Delsarte–Yudin and Cohn–Woo three-point bounds for 19 particles on the sphere S² with the Yukawa repulsion exp(−2r)/r

N = 19 classical particles lie on the unit sphere in ℝ³, and r is the chord between two. The energy E sums exp(−2r)/r over all 171 pairs, and E₀ is its minimum.

Bounds are rounded outwards (lower ones down, upper ones up). The percentages that pairs and triples leave or close come from the printed bounds, and shares of the slack are rounded so that they add up.

Write exp(−2r)/r as f(t), with t = x·y = 1 − r²/2. The zonal polynomials of S² are P₁ = t, P₂ = (3t² − 1)/2, P₃ = (5t³ − 3t)/2, P₄ = (35t⁴ − 30t² + 3)/8, P₅ = (63t⁵ − 70t³ + 15t)/8, P₆ = (231t⁶ − 315t⁴ + 105t² − 5)/16, … By the addition theorem, each structure factor S_k = 1 + (2/19) Σ_pairs P_k(t) is a sum of squares. For h = Σ c_k P_k,
E = 180.5 c₀ − 9.5 h(1) + Σ_pairs (f − h) + 9.5 Σ_(k≥1) c_k S_k,
so E₀ ≥ 180.5 c₀ − 9.5 h(1) if h ≤ f and c₁, c₂, … ≥ 0.

Where should h touch f? The uniform moments are ⟨t^j⟩ = 0, 1/3, 0, 1/5, 0, 1/7, 0, … If S₁ to S_m vanished, a particle's 18 partners would have Σ t^j = 19⟨t^j⟩ − 1 = −1, 16/3, −1, 14/5, −1, 12/7, −1, … up to j = m. Rule m, the Gauss or Radau quadrature for these sums, puts w partners at each root t of a polynomial. As f's derivatives are nonnegative, its Hermite interpolant there is an h ≤ f. Each has c_k ≥ 0, and proves E₀ ≥ 9.5 Σ w f. The last column is the rule's own 1 + Σ w P_(m+1)(t), which no real configuration can make negative. All entries are calculated from the unrounded t and w.
m | polynomial | t (w) | f(t) | lower bound | S_(m+1)
1 | 18t + 1 | −1/18 (18) | 0.03765 | 6.43 | −7.9
2 | (t + 1)(51t − 13) | −1 (4.45), 0.255 (13.55) | 0.009158, 0.07130 | 9.56 | −8.1
3 | 45t² + 6t − 13 | −0.608 (8.82), 0.475 (9.18) | 0.01544, 0.1257 | 12.25 | −4.9
4 | (t + 1)(65t² − 14t − 13) | −1 (1.92), −0.352 (8.92), 0.568 (7.16) | 0.009158, 0.02267, 0.1675 | 13.475 | −4.3
5 | 50t³ + 15t² − 24t − 3 | −0.804 (4.6), −0.120 (7.62), 0.624 (5.79) | 0.01179, 0.03351, 0.2034 | 14.116 | −1.9
6 | (t + 1)(245t³ + 15t² − 105t − 3) | −1 (0.89), −0.672 (4.98), −0.029 (6.77), 0.639 (5.36) | 0.009158, 0.01411, 0.03959, 0.2153 | 14.257 | 0.95
At m = 7, 105t⁴ + 140t³ − 30t² − 60t − 3 has a root outside (−1, 1). Rule 6 has S₈ = 6.8, S₉ = −0.86, S₁₀ = −0.66, S₁₁ = 0.30, S₁₂ = 1.0. Imposing S_k ≥ 0 up to k = 22 gives 14.278.

For an explicit h of degree 5, round the nodes to −0.8, −0.8, −0.1, −0.1, 0.6, 0.6 (doubled where h is tangent). Calculated unrounded and shown to 5 decimals, f's divided differences are
order 0: 0.01185, 0.01185, 0.03471, 0.03471, 0.18688, 0.18688
order 1: 0.01579, 0.03265, 0.06258, 0.21739, 0.65148
order 2: 0.0241, 0.04275, 0.22115, 0.62013
order 3: 0.02665, 0.12743, 0.56998
order 4: 0.07198, 0.31611
order 5: 0.17438
h = 0.01185 + 0.01579(t + 0.8) + 0.0241(t + 0.8)² + 0.02665(t + 0.8)²(t + 0.1) + 0.07198(t + 0.8)²(t + 0.1)² + 0.17438(t + 0.8)²(t + 0.1)²(t − 0.6)
= 0.0414 + 0.07208t + 0.06285t² + 0.13704t³ + 0.28123t⁴ + 0.17438t⁵
= 0.1186 + 0.22903 P₁ + 0.2026 P₂ + 0.13232 P₃ + 0.06428 P₄ + 0.02214 P₅.
Here f − h = (t + 0.8)²(t + 0.1)²(t − 0.6)² f⁽⁶⁾(ξ)/720 ≥ 0, h(1) = 0.769 and E₀ ≥ 14.10.

Could real particles follow rule 6? Call its shells A, B, C, D. The polynomials ℓ_a = Σ ℓ_ak P_k that are 1 on shell a and 0 on the others are −0.0156 − 0.3281 P₁ − 0.0781 P₂ − 0.7656 P₃, 0.403 − 0.1045 P₁ + 0.9377 P₂ + 1.4453 P₃, 0.2043 − 0.4869 P₁ − 1.6495 P₂ − 0.9584 P₃, 0.4083 + 0.9195 P₁ + 0.7899 P₂ + 0.2787 P₃. Sums of their products would be uniform averages, so a pair in shell c, at t, would carry 19 Σ ℓ_ak ℓ_bk P_k(t)/n_k − ℓ_a(1)δ_bc − ℓ_b(1)δ_ac triangles with the other sides a and b, where n_k = 1, 3, 5, 7 counts harmonics. The table uses the unrounded t and ℓ, and takes each triangle on one of its sides.
ab on c | Gram determinant | count
AA on A | −4 | 0.13
AB on A | −2.795 | −0.293
AC on A | −1.058 | 0.316
AD on A | −0.13 | −0.262
BB on A | −1.806 | 0.689
BC on A | −0.491 | −0.876
BD on A | −0.001 | 5.457
CC on A | −0.003 | 7.138
CD on A | −0.373 | 0.194
DD on A | −1.634 | −0.027
BB on B | −0.961 | −0.317
BC on B | 0.07 | 2.259
BD on B | 0.266 | 1.911
CC on B | 0.546 | 2.239
CD on B | 0.164 | 2.432
DD on B | −0.818 | 0.042
CC on C | 0.998 | 1.48
CD on C | 0.591 | 1.708
DD on C | 0.159 | 1.841
DD on D | 0.297 | 2.001
The count is negative for AB on A, AD on A, BC on A, DD on A and BB on B. The count is positive, although a negative determinant forbids the triangle, for AA on A, AC on A, BB on A, BD on A, CC on A, CD on A and DD on B.

For three distinct particles x, y, z let u = x·y, v = x·z, p = y·z − uv and q = (1 − u²)(1 − v²). The zonal polynomials of the azimuths about x become Q₀ = 1, Q₁ = p, Q₂ = 2p² − q, Q₃ = 4p³ − 3pq, Q₄ = 8p⁴ − 8p²q + q², Q₅ = 16p⁵ − 20p³q + 5pq², … Averaged over triples, M_k[i, j] = 17⟨u^i v^j Q_k⟩ + ⟨u^(i+j) (1 − u²)^k⟩ is positive semidefinite, by the same addition theorem, and the Gram determinant requires q ≥ p². A semidefinite program adds this up to total degree D, and interval arithmetic verifies its bound.
D | moments | nearest shells t (w) with w > 0.06, uncertified | lower bound | seconds
12 | 101 | …, −0.87 (0.7), −0.67 (4.2), −0.16 (3.2), 0.06 (4), 0.64 (5.2) | 14.279 | 1.8
14 | 146 | …, −0.19 (2.3), 0.03 (4.5), 0.31 (0.3), 0.63 (3.9), 0.68 (1.3) | 14.302 | 2.1
16 | 203 | …, −0.16 (3.2), 0.07 (3.7), 0.48 (0.5), 0.65 (4.6), 0.71 (0.3) | 14.3259 | 11

The best of 1000 numerical descents has, numerically, the point group C2v and 7 kinds of site, with t from −0.99 to 0.705. Its verified energy gives 14.3259 ≤ E₀ ≤ 14.4037. Pairs alone leave 0.87% of the upper bound. Triples close 0.8% of that at D = 12, 19.1% at D = 14 and 38.1% at D = 16, leaving 0.54%.

At D = 16 the gain over pairs (uncertified) falls to 24% without M₁, 45% without M₂, 38% without M₃, 81% without M₄ and 75% without M₅. It stays above 95% without any one of q ≥ p² and M₀. These tests don't cover the other constraints. S₁ to S₁₀ are 0, 0.0015, 0, 0.0017, 0.00011, 0.094, 1.7, 4.6, 0.45, 0 in the relaxed optimum (where 0 means under 10⁻⁴) and 2.5×10⁻⁸, 0.0021, 0.0037, 0.014, 0.015, 0.15, 2.0, 3.7, 0.73, 0.15 in the trial. On the trial, the certificate's slack comes from penalized triangles (60%), M₁ (12%), M₀ (8%), M₂ (8%) and smaller terms (12%). No pair's slack can exceed the gap, so interval bounds on it show that a ground state has every r ≥ 0.41.